Sturmian bounds for LiHeH₄⁸⁺ as an uneven chain

Nuclei 1–6, of charges 3, 2, 1, 1, 1, 1, are fixed on the z axis at 0, 0.75, 1.25, 1.75, 2.5 and 3.25. An electron in ℝ³, at distances r₁, …, r₆ from them, has H = −½Δ − 3/r₁ − 2/r₂ − 1/r₃ − 1/r₄ − 1/r₅ − 1/r₆ in atomic units. We enclose its ground energy E.

Bounds are rounded outwards (lower ones down, upper ones up), and the ratios Mv/v up for E's lower bound and down for its upper one. Gaps and percentages of −E come from the printed bounds.

The point group is C∞v, and no two sites are equivalent. The table gives the distances Rᵢⱼ, the potential of the other charges Zⱼ, and ⟨H⟩ (rounded up) in each nucleus's own 1s orbital. Distances, overlaps and matrices are shown rounded, but used unrounded.
site | to 1 | to 2 | to 3 | to 4 | to 5 | to 6 | Σ Zⱼ/Rᵢⱼ | 1s energy
1 | 0 | 0.75 | 1.25 | 1.75 | 2.5 | 3.25 | 4.75 | −9.14
2 | 0.75 | 0 | 0.5 | 1 | 1.75 | 2.5 | 7.97 | −8.87
3 | 1.25 | 0.5 | 0 | 0.5 | 1.25 | 2 | 9.70 | −6.27
4 | 1.75 | 1 | 0.5 | 0 | 0.75 | 1.5 | 7.71 | −5.82
5 | 2.5 | 1.75 | 1.25 | 0.75 | 0 | 0.75 | 5.81 | −4.99
6 | 3.25 | 2.5 | 2 | 1.5 | 0.75 | 0 | 4.22 | −4.06
Site 1 gives E ≤ −9.14, and merging all 9 units of charge gives E ≥ −40.5.

In the inner product of −½Δ + k²/2, k/rᵢ = Σₙ Pᵢₙ/n, where Pᵢₙ projects on the n² Sturmians of shell n about site i (hydrogen orbitals, all with exponent k). So H ≥ −k²/2 exactly when K = Σ ZᵢPᵢₙ/n is at most k (Birman–Schwinger). Past shell N, replacing 1/n by 1/(N+1) raises K and gives a lower bound on E, while replacing it by 0 gives an upper bound. As Σₙ Pᵢₙ = 1, either leaves a finite matrix.

For N = 1, K ≤ 4.5 + ½Σ ZᵢPᵢ₁, and that sum's nonzero eigenvalues are those of Mᵢⱼ = S(Rᵢⱼ)Zⱼ, with the overlap S(R) = (1+kR)e^(−kR). For a positive v, the top one lies between the least and greatest (Mv)ᵢ/vᵢ (Collatz–Wielandt). At k = 6.1, S(0.5) = 0.192, S(0.75) = 0.057, S(1) = 0.016, S(1.25) = 0.0042, S(1.5) = 0.0011 and the rest are under 0.0005. Here are M and a v:
M | 1 | 2 | 3 | 4 | 5 | 6 | v | Mv/v
1 | 3 | 0.115 | 0.004 | <0.001 | <0.001 | <0.001 | 1 | 3.120
2 | 0.172 | 2 | 0.192 | 0.016 | <0.001 | <0.001 | 1 | 2.381
3 | 0.013 | 0.384 | 1 | 0.192 | 0.004 | <0.001 | 1 | 1.593
4 | 0.001 | 0.032 | 0.192 | 1 | 0.057 | 0.001 | 1 | 1.283
5 | <0.001 | 0.001 | 0.004 | 0.057 | 1 | 0.057 | 1 | 1.120
6 | <0.001 | <0.001 | <0.001 | 0.001 | 0.057 | 1 | 1 | 1.059
So K ≤ 4.5 + 3.120/2 ≤ 6.1, and E ≥ −18.605.
For the upper bound, K ≥ Σ ZᵢPᵢ₁. At k = 3.4, S(0.5) = 0.493, S(0.75) = 0.277, S(1) = 0.147, S(1.25) = 0.075, S(1.5) = 0.037, S(1.75) = 0.018, S(2) = 0.0087, S(2.5) = 0.0019 and the rest are under 0.0005. Here are M and a v:
M | 1 | 2 | 3 | 4 | 5 | 6 | v | Mv/v
1 | 3 | 0.554 | 0.075 | 0.018 | 0.002 | <0.001 | 11 | 3.433
2 | 0.832 | 2 | 0.493 | 0.147 | 0.018 | 0.002 | 8 | 3.426
3 | 0.225 | 0.986 | 1 | 0.493 | 0.075 | 0.009 | 4 | 3.837
4 | 0.054 | 0.294 | 0.493 | 1 | 0.277 | 0.037 | 2 | 3.460
5 | 0.006 | 0.036 | 0.075 | 0.277 | 1 | 0.277 | 0 | –
6 | 0.001 | 0.004 | 0.009 | 0.037 | 0.277 | 1 | 0 | –
So K reaches 3.426 ≥ 3.4, and E ≤ −5.78.

More shells, with k tuned, give these bounds in interval arithmetic. Only functions invariant under C∞v are needed, as the ground state is positive.
N | functions | tail 9/(N+1) | lower | upper | gap/(−E) | time
1 | 6 | 9/2 | −18.1 | −5.8 | 123% | 20 ms
2 | 18 | 3 | −13.1 | −7.4 | 57% | 20 ms
3 | 36 | 9/4 | −11.5 | −8.4 | 31% | 30 ms
4 | 60 | 9/5 | −10.8 | −8.9 | 19% | 30 ms
6 | 126 | 9/7 | −10.26 | −9.50 | 7.6% | 60 ms
8 | 216 | 1 | −10.12 | −9.79 | 3.3% | 0.1 s
12 | 468 | 9/13 | −10.043 | −9.950 | 0.93% | 0.2 s
16 | 816 | 9/17 | −10.026 | −9.984 | 0.42% | 0.7 s
20 | 1260 | 3/7 | −10.019 | −9.995 | 0.24% | 2.2 s
From N = 12 to 20 the gap falls like N^−2.7. The upper bound passes site 1's −9.14 by N = 6. An uncertified Ritz calculation in 312 Gaussians gives −10.010.

A cut only misprices the weight beyond it. Here, uncertified, are the N = 20 trial state's weights ⟨Pᵢₙ⟩ in percent, the Gaussians' ⟨1/rᵢ⟩ = −∂E/∂Zᵢ, and the same derivative of the N = 2 lower bound.
site | n=1 | 2 | 3 | 4 | 5 | 6 | 7 | 8 | 9 | 10 | n>10 | ⟨1/rᵢ⟩ | at N=2
1 | 53.6 | 23.6 | 14.4 | 5.2 | 1.5 | 0.6 | 0.3 | 0.2 | 0.1 | 0.1 | 0.4 | 2.29 | 4.41
2 | 46.8 | 28.4 | 15.7 | 2.8 | 2.4 | 1.0 | 0.6 | 0.5 | 0.3 | 0.2 | 1.3 | 2.13 | 2.05
3 | 13.7 | 26.6 | 27.4 | 15.0 | 6.4 | 2.9 | 1.9 | 1.3 | 0.8 | 0.7 | 3.3 | 1.33 | 1.62
4 | 1.9 | 8.5 | 20.2 | 25.3 | 18.3 | 9.0 | 4.5 | 2.9 | 1.8 | 1.3 | 6.3 | 0.818 | 1.55
5 | <0.1 | 0.4 | 2.6 | 8.8 | 17.9 | 21.7 | 16.3 | 9.2 | 5.6 | 3.8 | 13.7 | 0.498 | 1.54
6 | <0.1 | <0.1 | 0.1 | 0.7 | 3.2 | 9.1 | 16.5 | 18.9 | 14.3 | 8.9 | 28.3 | 0.360 | 1.54
So ⟨−½Δ⟩ ≈ −10.01 + 3×2.29 + 2×2.13 + 1.33 + 0.818 + 0.498 + 0.360 ≈ 4.1. Cutting only some sites from 16 shells to 2 drops the lower bound from −10.03 to −10.76 for {6} (7.3% of −E), −10.63 for {5} (6.0%), −10.40 for {4} (3.7%), −10.21 for {3} (1.8%), −10.16 for {1} (1.3%) and −10.16 for {2} (1.3%).